Inner projections for a two-electron quantum dot, with screened Coulomb repulsion

Two electrons in ℝ² have H = ½(p₁² + p₂² + r₁² + r₂²) + V in oscillator units, with V = 5/(0.25r + r³) at distance r. E is the lowest level with relative angular momentum 3 (a triplet) and an unexcited centre of mass.

Bounds are rounded outwards (lower ones down, upper ones up). Gaps come from the printed numbers.

Write the state as f(r) times the free r³ exp(−r²/4). On f, H = 5 + K + V, and means ⟨…⟩ have the weight r⁷ exp(−r²/2). Here Krᵏ = k rᵏ − k(k + 6) rᵏ⁻², so Kr = −7/r + r and Kr² = −16 + 2r². Its levels are 0, 2, 4, … ⟨Krᵏ⟩ = 0 and ⟨r⟩ = μ = (35/16)√(π/2) ≈ 2.741625 give ⟨r⁻¹⟩ = (1/7)μ, ⟨r²⟩ = 8, ⟨r³⟩ = 9μ, ⟨r⁴⟩ = 80, ⟨r⁵⟩ = 99μ, ⟨r⁶⟩ = 960 and ⟨r⁷⟩ = 1287μ.

Schwarz's inequality gives V ≥ |g⟩⟨g|/⟨g²/V⟩ for any g. Choosing g = (K − ε)f makes this weaker repulsion solvable: it lifts as many of K's levels above ε as the quadratic form G = ⟨fg⟩ + ⟨g²/V⟩ has negative directions. Try f = 1 + (20/7)r, with Kf = −20/r + (20/7)r and 1/V = (0.25r + r³)/5:
⟨f²⟩ = ⟨1 + (40/7)r + (400/49)r²⟩ = 1 + (40/7)μ + 3200/49 = 3249/49 + (40/7)μ
⟨f Kf⟩ = ⟨−20/r − 400/7 + (20/7)r + (400/49)r²⟩ = −(20/7)μ − 400/7 + (20/7)μ + 3200/49 = 400/49
⟨(0.25r + r³)f²⟩ = ⟨(1/4)r + (10/7)r² + (149/49)r³ + (40/7)r⁴ + (400/49)r⁵⟩ = (1/4)μ + 80/7 + (1341/49)μ + 3200/7 + (39600/49)μ = 3280/7 + (163813/196)μ
⟨(0.25r + r³)f Kf⟩ = ⟨−5 − (100/7)r − (135/7)r² − (2700/49)r³ + (20/7)r⁴ + (400/49)r⁵⟩ = 485/7 + (14600/49)μ
⟨(0.25r + r³)(Kf)²⟩ = ⟨100/r + (2600/7)r − (5500/49)r³ + (400/49)r⁵⟩ = (100/7)μ + (2600/7)μ − (49500/49)μ + (39600/49)μ = (9000/49)μ.
So G ≈ 108.88 − 436.44ε + 551.99ε², which is never negative and proves nothing.

At ε = 0.318, one level must be lifted:
f = 1 + 0.71r − 0.053r²
g = −4.97/r + 0.53 + 0.48422r − 0.089146r²
⟨fg⟩ ≈ ⟨−4.97/r − 2.9987 + 1.12393r + 0.22656r² − 0.0889573r³ + 0.00472474r⁴⟩ ≈ −1.8684
⟨g²/V⟩ ≈ ⟨1.23505/r − 0.26341 + 4.71357r − 0.983671r² − 0.899451r³ + 0.27556r⁴ + 0.0283922r⁵ − 0.0172665r⁶ + 0.0015894r⁷⟩ ≈ 1.8635.
G ≈ −0.0049 < 0, so E − 5 ≥ 0.318. Bazley's projection on 1, 2, 4, 8 and 16 of K's eigenfunctions gives 0.197, 0.268, 0.308, 0.3198 and 0.32175.

Building f from the first n of 1, r, r², …, with Rayleigh–Ritz in the same, encloses E − 5. Gaps are relative to V's shift of this level, about 0.322.
n | lower | upper | gap | time
2 | 0.302 | 0.325 | 7.1% | 7 ms
3 | 0.3187 | 0.3223 | 1.1% | 10 ms
4 | 0.32139 | 0.32199 | 0.19% | 10 ms
6 | 0.321936 | 0.321948 | 0.0037% | 20 ms
8 | 0.32194643 | 0.32194716 | 0.00023% | 30 ms
12 | 0.32194694 | 0.32194706 | 3.7×10⁻⁵% | 70 ms
16 | 0.3219470456 | 0.3219470467 | 3.4×10⁻⁷% | 0.11 s
So 5.3219470456 ≤ E ≤ 5.3219470467.